Ising complete graph of five spins with a mode that stretches one bond and shortens another

With Pauli matrices X, Y, Z, and no cut-off on the quanta, whose energy is the unit,
H = h + a†a + gV(a + a†), g = 1,
h = 0.5(X₁ + X₂ + X₃ + X₄ + X₅) + 0.25(Z₁Z₂ + Z₁Z₃ + Z₁Z₄ + Z₁Z₅ + Z₂Z₃ + Z₂Z₄ + Z₂Z₅ + Z₃Z₄ + Z₃Z₅ + Z₄Z₅),
V = Z₁Z₃ − Z₃Z₅.
Enclose the lowest energy E.

Bounds are rounded outwards (lower ones down, upper ones up). Gaps come from the printed numbers.

h has the lowest level −2.680. With |A|² = A†A, dropping |a + gV|² leaves h − V² ≥ −6.039, where
V² = 2 − 2Z₁Z₅.
The bound ignores the commutators
C = [h, V] = −i(Y₁Z₃ + Z₁Y₃ − Y₃Z₅ − Z₃Y₅),
D = [V, C] = −2(X₁ + X₅) − 4X₃ + 4Z₁X₃Z₅,
C†C = 4 + 2(X₁X₃ − Y₁Y₅ − Z₁Z₅ + X₃X₅).

Eigenstates have ⟨[H, Va]⟩ = ⟨(C − V)a − gV²⟩ = 0. Adding cg times this and its adjoint turns the square into |a + g(1 − c)V − gcC|², and leaves h − g²[(1 + c²)V² − c(1 − c)D + c²C†C]. Its lowest level, a lower bound on E for any c, is at least −5.867 at c = 0.02, −5.788 at 0.03, −5.643 at 0.05, −5.707 at 0.1 and −6.113 at 0.15 (near the best of eleven values tried, 8 ms in all). For c = 0.05 the operator is
h − 1.0025V² + 0.0475D − 0.0025C†C = −2.015 + 0.405(X₁ + X₅) + 0.5(X₂ + X₄) + 0.31X₃ + 0.25(Z₁Z₂ + Z₁Z₃ + Z₁Z₄ + Z₂Z₃ + Z₂Z₄ + Z₂Z₅ + Z₃Z₄ + Z₃Z₅ + Z₄Z₅) − 0.005(X₁X₃ − Y₁Y₅ + X₃X₅) + 2.26Z₁Z₅ + 0.19Z₁X₃Z₅.

The adiabatic bound works with the coordinate q = (a + a†)/2 instead. The zero-point energy of an oscillator of frequency κ gives a†a ≥ (1 − κ²)q² − (1 − κ)/2, and what is left can be minimized at each q. The lowest level of h + 2qV is concave in q, so it lies above its chords, and its slope is at most 4 in size. At q = 0, ±0.4, …, ±2.4 it is at least −2.681, −3.378, −4.766, −6.293, −7.857, −9.436, −11.022. With κ = 0.05 the worst piece is −1.541 − 3.9475q + 0.9975q² − 0.475, at q ≈ 1.979, so E ≥ −5.922. A finer and wider grid gives −5.921 at κ = 0.05, and a coherent state at q = 2 gives E ≤ −5.435.

Ritz gives −3.449 with 1 quantum, −4.051 with 2, −4.860 with 4, −5.386 with 8 and −5.4425181 with 16. From below, E ≥ x if every 32×32 pivot Fₙ = h + n − x − (n + 1)g²VFₙ₊₁⁻¹V is positive, where a completed square shows Fₙ ≥ n/2 for large n. With that and Ritz at 35 quanta, E is in [−5.4425275, −5.4425274] (60 ms). Relative to the shift from h's level (≈ 2.76) the gaps are 22% (square), 7.3% (commutator) and 17% (adiabatic).

uncertified means | h | V² | D | C†C
lowest level at c = 0 | −2.22 | 3.82 | 9.01 | 5.59
at c = 0.05 | −2.17 | 3.85 | 8.61 | 5.40
Ritz state, with ⟨a†a⟩ ≈ 3.9 | −1.54 | 3.96 | 1.17 | 6.36

As g varies, with the lower bounds on the left:
g | square | commutator (c) | adiabatic (κ) | E | coherent state
0.25 | −2.828 | −2.768 (0.25) | −2.771 (0.82) | [−2.735, −2.734] | −2.680
0.5 | −3.355 | −3.086 (0.25) | −3.147 (0.3) | [−2.968, −2.967] | −2.740
0.75 | −4.410 | −3.906 (0.15) | −4.226 (0.1) | [−3.796, −3.795] | −3.754
1 | −6.039 | −5.643 (0.05) | −5.921 (0.05) | [−5.443, −5.442] | −5.435
1.5 | −10.928 | −10.446 (0.03) | −10.888 (0.05) | [−10.392, −10.391] | −10.389
2 | −17.884 | −17.511 (0.02) | −17.875 (0) | [−17.375, −17.374] | −17.374